Extinction rate of a population with threshold infection, pair reproduction and gap filling

Each site of an infinite chain is empty (0) or holds a particle (1). Strings of adjacent sites change as follows:
1 → 0 at rate 1
100 → 110, 001 → 011 and 101 → 111 at rate 2 each
110 → 111 and 011 → 111 at rate 2 each
101 → 111 at rate 0.5
Bound the gap α above the empty state: the supremum of the rates at which the mean particle number decays exponentially from every finite start.

Bounds are rounded outwards (lower ones down, upper ones up).

Let [w] count the occurrences of a pattern w, with * for any site, and let a prime denote the expected rate of change. Empty sites can be eliminated, as in [10] = [1] − [11]. Then
[1]′ = 3[1] − 1.5[1*1] − 2.5[111]
[11]′ = 4[1] − 2[11] + [1*1] − 5[111] + 2[1*11] + 2[11*1] − 4[1111]
[1*1]′ = 8[11] − 2[1*1] − 8[111] + 4[1**1] − 3.5[1*11] − 3.5[11*1] + 3[1111] + 2[1**11] − 2[1*111] + 2[11**1] − 2[111*1]
[111]′ = 8[11] + 2.5[1*1] − 13.5[111] + 2.5[1*11] + 2.5[11*1] − 5[1111] + 4[11*11] − 4[11111]

Lower bounds. These equations need not close. It is enough to find a combination F, at least a multiple of the particle number, with F′ ≤ −γF in every finite configuration; then α ≥ γ.
- F = [1] has F′ = 3[1] − 1.5[1*1] − 2.5[111]. On the configurations 1, 11, 101, 111, 1001, 1011, 1101, 1111, −F′/F is −3.00, −3.00, −2.25, −1.67, −3.00, −2.50, −2.50, −1.00. In general −F′ + 3F = 1.5[101] + 4[111] ≥ 0, which does not show decay.
- F = 10[1] − 7[11] = 3[1] + 7[01] has F′ = 2[1] + 14[11] − 22[1*1] + 10[111] − 14[1*11] − 14[11*1] + 28[1111]. On the configurations 1, 11, 101, 111, 1001, 1011, 1101, 1111, −F′/F is −0.20, −1.38, 0.90, −1.38, −0.20, 0.70, 0.70, −1.37. In general −F′ + 1.39F = 0.035[1] + 33.865[101] + 0.135[111] + 11.865[0010] + 2.135[1011] + 14[1101] ≥ 0, which does not show decay.
- F = 100[1] − 80[11] − 64[1*1] + 59[111] = 15[1] + 21[01] + 64[001] + 5[011] has F′ = −20[1] + 120[11] + 45.5[1*1] − 134.5[111] − 256[1**1] + 211.5[1*11] + 211.5[11*1] − 167[1111] − 128[1**11] + 128[1*111] − 128[11**1] + 236[11*11] + 128[111*1] − 236[11111]. On the configurations 1, 11, 101, 111, 1001, 1011, 1101, 1111, −F′/F is 0.20, −0.67, −0.04, −0.67, 1.48, −0.39, −0.39, −0.68. In general −F′ + 0.74F = 0.1[1] + 1.04[01] + 3.86[001] + 3.7[011] + 345[1001] + 44.5[00010] + 44.5[01000] + 83.5[10011] + 83.5[11001] + 20[11011] ≥ 0, which does not show decay.

Upper bounds. Ending the process once its particles span more than 3 sites only speeds the decay. The shapes 1, 11, 101, 111 then have the generator G = [[−5,4,0,0], [2,−10,0,8], [2,0,−8.5,2.5], [0,2,1,−11]]. The vector f = (22, 11, 10, 4) has −Gf = (66, 34, 31, 12) ≤ 3.10f, so α ≤ 3.10. Widths 2, 4, 6, 9, 12 with f optimized give 3.73, 2.57, 2.00, 1.57, 1.35 (the last in 4 s).

An F with F′ ≥ −γF likewise gives α ≤ γ. Linear programs over the patterns up to each length, verified in integers, give:
length | α ≥ | α ≤ | seconds
1 | fails (≈ −3.0) | 1.00 | 0.2
2 | fails (≈ −1.4) | 0.392 | 0.2
3 | fails (≈ −0.68) | 0.112 | 0.2
4 | fails (≈ −0.44) | 0.0517 | 0.3
5 | fails (≈ −0.28) | 0.0242 | 0.4
6 | fails (≈ −0.19) | 0.0123 | 0.8
8 | fails (≈ −0.099) | 0.00339 | 11

So α ≤ 0.00339, and none of these lower bounds is positive.